Which solvable potential comes closest to the cosh potential?

In the continuum in three dimensions, H = −∇² + V(r) (ħ = 1, mass ½), with V(r) = 0.5 cosh(r). With n radial nodes, bound the levels (n = 0, ℓ = 0), (n = 0, ℓ = 1), (n = 0, ℓ = 2) and (n = 1, ℓ = 1) by pointwise comparison with solvable potentials. Errors, in brackets, are relative to the kinetic energy.

Bounds are rounded outwards (lower ones down, upper ones up). Errors and the gap come from the printed numbers.

Let U be V plus the centrifugal term. If U − W ≥ c everywhere, min–max puts each level above c plus W's level, and U − W ≤ c puts it below. Each c is proved in interval arithmetic, for rounded parameters. Only some of the forms tried are listed. On each side the last is the best, leaving aside any that barely improves on a simpler one. Errors are measured from the middle of the node count's interval.

For n = 0, ℓ = 0, U = 0.5 cosh(r), and a validated node count gives 2.266 < E < 2.267, with a kinetic energy near 1.00.
- The Coulomb form, W = s(s − 1)/r² − b/r, has the level −b²/(2n + 2s)². With s = 1 and b = 1.5: W = −1.5/r and U − W ≥ 2.138, tightest at r ≈ 1.3. Adding −(1.5/2)² ≈ −0.563 gives E ≥ 1.57 (70%).
- The oscillator form, W = s(s − 1)/r² + b²r², has the level b(4n + 2s + 1). With s = 1 and b = 0.604: W = 0.364816r² and U − W ≥ 0.354, tightest at r ≈ 1.6. Adding 0.604·3 ≈ 1.812 gives E ≥ 2.16 (11%).
- From below, the search found no gain from moving s away from 1 in the Coulomb and oscillator forms.
- The trigonometric Rosen–Morse form, W = s(s − 1)α²/sin²(αr) − bα cot(αr), has the level −b²/(2n + 2s)² + α²(n + s)² inside a wall at π/α. With α = 0.96, s = 1.37 and b = 1.24: W = 0.46715904/sin²(0.96r) − 1.1904 cot(0.96r) and U − W ≤ 0.934, tightest at r ≈ 0.80 and 2.2. Adding 1.3152² − (1.24/2.74)² ≈ 1.525 gives E ≤ 2.46 (19%).
The gap is 30%. This is how far the two best curves lie from U:
r | 0.38 | 0.79 | 1.4 | 2 | 2.6
probability inside r | 2% | 15% | 53% | 85% | 98%
oscillator, below | 0.130 | 0.083 | 0.006 | 0.068 | 0.564
trigonometric Rosen–Morse, above | 0.951 | 0.001 | 0.076 | 0.015 | 0.420

For n = 0, ℓ = 1, U = 0.5 cosh(r) + 2/r², and a validated node count gives 3.5919 < E < 3.5920, with a kinetic energy near 1.80.
- Oscillator, with s = 2 and b = 0.663: W = 2/r² + 0.439569r² and U − W ≥ 0.121, tightest at r ≈ 1.9. Adding 0.663·5 ≈ 3.315 gives E ≥ 3.43 (9.0%).
- Trigonometric Rosen–Morse, with α = 0.77, s = 2.41 and b = 2.27: W = 2.01473349/sin²(0.77r) − 1.7479 cot(0.77r) and U − W ≤ 0.4513, tightest at r ≈ 1.2 and 2.4. Adding 1.8557² − (2.27/4.82)² ≈ 3.2218 gives E ≤ 3.674 (4.6%).

For n = 0, ℓ = 2, U = 0.5 cosh(r) + 6/r², and a validated node count gives 5.0205 < E < 5.0206, with a kinetic energy near 2.69.
- Oscillator, with s = 3 and b = 0.711: W = 6/r² + 0.505521r² and U − W ≥ −0.163, tightest at r ≈ 2.2. Adding 0.711·7 ≈ 4.977 gives E ≥ 4.81 (7.8%).
- The Morse form, W = α²b²(e^(−2α(r − s)) − 2e^(−α(r − s))), has the level −α²(b − n − ½)² if b > n + ½, on the whole line, which only lowers it. With α = 0.26, s = 1.93 and b = 23.4: W = 37.015056[e^(−0.52(r − 1.93)) − 2e^(−0.26(r − 1.93))] and U − W ≥ 40.338, tightest at r ≈ 1.5 and 2.5. Adding −(0.26·22.9)² ≈ −35.450 gives E ≥ 4.88 (5.2%).
- Trigonometric Rosen–Morse, with α = 0.67, s = 3.52 and b = 3.55: W = 3.98192256/sin²(0.67r) − 2.3785 cot(0.67r) and U − W ≤ −0.2335, tightest at r ≈ 1.5 and 2.7. Adding 2.3584² − (3.55/7.04)² ≈ 5.3078 gives E ≤ 5.075 (2.0%).

For n = 1, ℓ = 1, U = 0.5 cosh(r) + 2/r², and a validated node count gives 6.826 < E < 6.827, with a kinetic energy near 3.90.
- Oscillator, with s = 2 and b = 0.759: W = 2/r² + 0.576081r² and U − W ≥ −0.541, tightest at r ≈ 2.4. Adding 0.759·9 ≈ 6.831 gives E ≥ 6.29 (14%).
- Morse, with α = 0.31, s = 1.59 and b = 17.5: W = 29.430625[e^(−0.62(r − 1.59)) − 2e^(−0.31(r − 1.59))] and U − W ≥ 30.932, tightest at r ≈ 0.86 and 2.8. Adding −(0.31·16)² ≈ −24.602 gives E ≥ 6.33 (13%).
- Trigonometric Rosen–Morse, with α = 0.71, s = 2.53 and b = 3.43: W = 1.95132069/sin²(0.71r) − 2.4353 cot(0.71r) and U − W ≤ 1.017, tightest at r ≈ 1.0 and 3.0. Adding 2.5063² − (3.43/7.06)² ≈ 6.046 gives E ≤ 7.07 (6.2%).

By these comparisons, the step from (n = 0, ℓ = 2) up to (n = 1, ℓ = 1) is between 1.25 and 2.19, which proves their order.